Rotating before bounding: eight Majorana fermions with eight couplings

The γᵢ are Hermitian, with γᵢγⱼ + γⱼγᵢ = 2δᵢⱼ, and act on 16 states, of both fermion parities. A string is a Hermitian product such as iγ₁γ₂, and squares to 1. Enclose the lowest eigenvalue E₀ of
  (a) H = iγ₃γ₇ + γ₁γ₂γ₄γ₈ + γ₁γ₅γ₆γ₇ + γ₁γ₅γ₆γ₈ + γ₂γ₃γ₅γ₈ − γ₃γ₄γ₆γ₇ − γ₃γ₅γ₆γ₇ − γ₃γ₆γ₇γ₈
  (b) H = −iγ₃γ₇ − γ₁γ₂γ₄γ₈ + γ₁γ₅γ₆γ₇ + γ₁γ₅γ₆γ₈ + γ₂γ₃γ₅γ₈ − γ₃γ₄γ₆γ₇ + γ₃γ₅γ₆γ₇ + γ₃γ₆γ₇γ₈

Bounds, including intermediate ones, are rounded outwards (lower ones down, upper ones up). Percentages come from the rounded numbers as printed.

(a) A sum Σ aP of mutually anticommuting strings squares to Σ a², so it is at least −√(Σ a²). Splitting the terms into such groups,
  iγ₃γ₇ + γ₁γ₅γ₆γ₇ + γ₂γ₃γ₅γ₈ ≥ −√(1 + 1 + 1) = −√3
  −γ₃γ₄γ₆γ₇ − γ₃γ₅γ₆γ₇ − γ₃γ₆γ₇γ₈ ≥ −√(1 + 1 + 1) = −√3
  γ₁γ₂γ₄γ₈ + γ₁γ₅γ₆γ₈ ≥ −2 (term by term)
and E₀ ≥ −2 − 2√3 ≥ −5.4642.

A unitary U = exp(iθG/2) keeps the spectrum but changes this bound, so G and θ can be chosen to improve it. A string P that anticommutes with G becomes U†PU = cP + i·sPG, where c = cos θ and s = sin θ. G = iγ₂γ₄γ₅γ₆γ₇γ₈ with c = 0.6, s = 0.8 sends
  iγ₃γ₇ → (3i/5)γ₃γ₇ + (4i/5)γ₂γ₃γ₄γ₅γ₆γ₈, γ₁γ₂γ₄γ₈ → 0.6γ₁γ₂γ₄γ₈ − 0.8γ₁γ₅γ₆γ₇, γ₁γ₅γ₆γ₇ → 0.6γ₁γ₅γ₆γ₇ + 0.8γ₁γ₂γ₄γ₈, γ₁γ₅γ₆γ₈ → 0.6γ₁γ₅γ₆γ₈ − 0.8γ₁γ₂γ₄γ₇, γ₂γ₃γ₅γ₈ → 0.6γ₂γ₃γ₅γ₈ − 0.8γ₃γ₄γ₆γ₇, −γ₃γ₄γ₆γ₇ → −0.6γ₃γ₄γ₆γ₇ − 0.8γ₂γ₃γ₅γ₈, −γ₃γ₅γ₆γ₇ → −0.6γ₃γ₅γ₆γ₇ + 0.8γ₂γ₃γ₄γ₈, −γ₃γ₆γ₇γ₈ → −0.6γ₃γ₆γ₇γ₈ − 0.8γ₂γ₃γ₄γ₅
and gives H′ = (3i/5)γ₃γ₇ + (4i/5)γ₂γ₃γ₄γ₅γ₆γ₈ + 1.4γ₁γ₂γ₄γ₈ − 0.2γ₁γ₅γ₆γ₇ + 0.6γ₁γ₅γ₆γ₈ − 0.8γ₁γ₂γ₄γ₇ − 0.2γ₂γ₃γ₅γ₈ − 1.4γ₃γ₄γ₆γ₇ − 0.6γ₃γ₅γ₆γ₇ + 0.8γ₂γ₃γ₄γ₈ − 0.6γ₃γ₆γ₇γ₈ − 0.8γ₂γ₃γ₄γ₅.

Grouping again,
  −0.8γ₂γ₃γ₄γ₅ + (3i/5)γ₃γ₇ + 0.8γ₂γ₃γ₄γ₈ − 0.2γ₂γ₃γ₅γ₈ ≥ −1.297
  −0.8γ₁γ₂γ₄γ₇ − 0.6γ₃γ₅γ₆γ₇ ≥ −1
  −1.4γ₃γ₄γ₆γ₇ + 1.4γ₁γ₂γ₄γ₈ + (4i/5)γ₂γ₃γ₄γ₅γ₆γ₈ − 0.6γ₃γ₆γ₇γ₈ ≥ −2.219
  −0.2γ₁γ₅γ₆γ₇ + 0.6γ₁γ₅γ₆γ₈ ≥ −0.633
so E₀ ≥ −5.149.

For an upper bound, use the original H and start from the state with iγ₂γ₄ = iγ₅γ₆ = iγ₁γ₈ = 1, iγ₃γ₇ = −1. Apply U in turn for
  G = γ₂γ₅γ₇γ₈, c₁ = 21/29, s₁ = −20/29
  G = iγ₅γ₈, c₂ = 15/17, s₂ = 8/17
  G = γ₁γ₃γ₅γ₆, c₃ = 40/41, s₃ = −9/41
Only products of the fixed strings have nonzero means in the starting state, so ⟨iγ₃γ₇⟩ = −c₁c₃ = −840/1189, ⟨γ₁γ₂γ₄γ₈⟩ = −c₂c₃ = −600/697, ⟨γ₁γ₅γ₆γ₇⟩ = c₁s₃ = −189/1189, ⟨γ₁γ₅γ₆γ₈⟩ = −c₃ = −40/41, ⟨γ₂γ₃γ₅γ₈⟩ = s₁ = −20/29, ⟨γ₃γ₄γ₆γ₇⟩ = 0, ⟨γ₃γ₅γ₆γ₇⟩ = c₂c₃ = 600/697, ⟨γ₃γ₆γ₇γ₈⟩ = s₂ = 8/17. This gives ⟨H⟩ = −840/1189 − 600/697 − 189/1189 − 40/41 − 20/29 − 600/697 − 8/17 ≤ −4.7229.

Hence −5.149 ≤ E₀ ≤ −4.7229, a gap of 9.0% of the trial energy's depth below the spectrum's mean (at 0). Numerically (uncertified) E₀ ≈ −4.7900, so the lower bound has 84% of the slack.

(b) Grouping the terms,
  −iγ₃γ₇ + γ₁γ₅γ₆γ₇ + γ₂γ₃γ₅γ₈ ≥ −√(1 + 1 + 1) = −√3
  −γ₃γ₄γ₆γ₇ + γ₃γ₅γ₆γ₇ + γ₃γ₆γ₇γ₈ ≥ −√(1 + 1 + 1) = −√3
  −γ₁γ₂γ₄γ₈ + γ₁γ₅γ₆γ₈ ≥ −2 (term by term)
and E₀ ≥ −2 − 2√3 ≥ −5.4642.

G = iγ₁γ₂γ₃γ₄γ₆γ₇ with c = 0.6, s = −0.8 sends
  −γ₁γ₂γ₄γ₈ → −0.6γ₁γ₂γ₄γ₈ − 0.8γ₃γ₆γ₇γ₈, γ₁γ₅γ₆γ₇ → 0.6γ₁γ₅γ₆γ₇ − 0.8γ₂γ₃γ₄γ₅, γ₃γ₅γ₆γ₇ → 0.6γ₃γ₅γ₆γ₇ − 0.8γ₁γ₂γ₄γ₅, γ₃γ₆γ₇γ₈ → 0.6γ₃γ₆γ₇γ₈ − 0.8γ₁γ₂γ₄γ₈
and gives H′ = −iγ₃γ₇ − 1.4γ₁γ₂γ₄γ₈ − 0.2γ₃γ₆γ₇γ₈ + 0.6γ₁γ₅γ₆γ₇ − 0.8γ₂γ₃γ₄γ₅ + γ₁γ₅γ₆γ₈ + γ₂γ₃γ₅γ₈ − γ₃γ₄γ₆γ₇ + 0.6γ₃γ₅γ₆γ₇ − 0.8γ₁γ₂γ₄γ₅.
G = iγ₁γ₂γ₃γ₆γ₇γ₈ with c = 0.6, s = 0.8 sends
  −1.4γ₁γ₂γ₄γ₈ → −0.84γ₁γ₂γ₄γ₈ − 1.12γ₃γ₄γ₆γ₇, 0.6γ₁γ₅γ₆γ₇ → 0.36γ₁γ₅γ₆γ₇ − 0.48γ₂γ₃γ₅γ₈, γ₁γ₅γ₆γ₈ → 0.6γ₁γ₅γ₆γ₈ + 0.8γ₂γ₃γ₅γ₇, γ₂γ₃γ₅γ₈ → 0.6γ₂γ₃γ₅γ₈ + 0.8γ₁γ₅γ₆γ₇, −γ₃γ₄γ₆γ₇ → −0.6γ₃γ₄γ₆γ₇ + 0.8γ₁γ₂γ₄γ₈, 0.6γ₃γ₅γ₆γ₇ → 0.36γ₃γ₅γ₆γ₇ − 0.48γ₁γ₂γ₅γ₈
and gives H″ = −iγ₃γ₇ − 0.04γ₁γ₂γ₄γ₈ − 1.72γ₃γ₄γ₆γ₇ − 0.2γ₃γ₆γ₇γ₈ + 1.16γ₁γ₅γ₆γ₇ + 0.12γ₂γ₃γ₅γ₈ − 0.8γ₂γ₃γ₄γ₅ + 0.6γ₁γ₅γ₆γ₈ + 0.8γ₂γ₃γ₅γ₇ + 0.36γ₃γ₅γ₆γ₇ − 0.48γ₁γ₂γ₅γ₈ − 0.8γ₁γ₂γ₄γ₅.

Grouping again,
  −0.8γ₁γ₂γ₄γ₅ − 1.72γ₃γ₄γ₆γ₇ + 0.36γ₃γ₅γ₆γ₇ ≥ −1.931
  −0.8γ₂γ₃γ₄γ₅ − iγ₃γ₇ + 1.16γ₁γ₅γ₆γ₇ + 0.12γ₂γ₃γ₅γ₈ ≥ −1.733
  0.8γ₂γ₃γ₅γ₇ + 0.6γ₁γ₅γ₆γ₈ ≥ −1
  −0.04γ₁γ₂γ₄γ₈ − 0.48γ₁γ₂γ₅γ₈ − 0.2γ₃γ₆γ₇γ₈ ≥ −0.522
so E₀ ≥ −5.186.

For an upper bound, use the original H and start from the state with iγ₂γ₄ = −1, iγ₅γ₆ = iγ₃γ₇ = iγ₁γ₈ = 1. Apply U in turn for
  G = γ₂γ₅γ₇γ₈, c₁ = 21/29, s₁ = 20/29
  G = iγ₄γ₅, c₂ = 12/13, s₂ = 5/13
  G = iγ₅γ₈, c₃ = 12/13, s₃ = 5/13
Then ⟨iγ₃γ₇⟩ = c₁ = 21/29, ⟨γ₁γ₂γ₄γ₈⟩ = c₂c₃ = 144/169, ⟨γ₁γ₅γ₆γ₇⟩ = −s₁s₂c₃ = −1200/4901, ⟨γ₁γ₅γ₆γ₈⟩ = −c₂ = −12/13, ⟨γ₂γ₃γ₅γ₈⟩ = −s₁c₂ = −240/377, ⟨γ₃γ₄γ₆γ₇⟩ = s₂ = 5/13, ⟨γ₃γ₅γ₆γ₇⟩ = −c₂c₃ = −144/169, ⟨γ₃γ₆γ₇γ₈⟩ = −c₂s₃ = −60/169. This gives ⟨H⟩ = −21/29 − 144/169 − 1200/4901 − 12/13 − 240/377 − 5/13 − 144/169 − 60/169 ≤ −4.9724.

Hence −5.186 ≤ E₀ ≤ −4.9724, a gap of 4.3% of the trial energy's depth below the spectrum's mean (at 0). Numerically E₀ ≈ −5.0346, so the lower bound has 71% of the slack.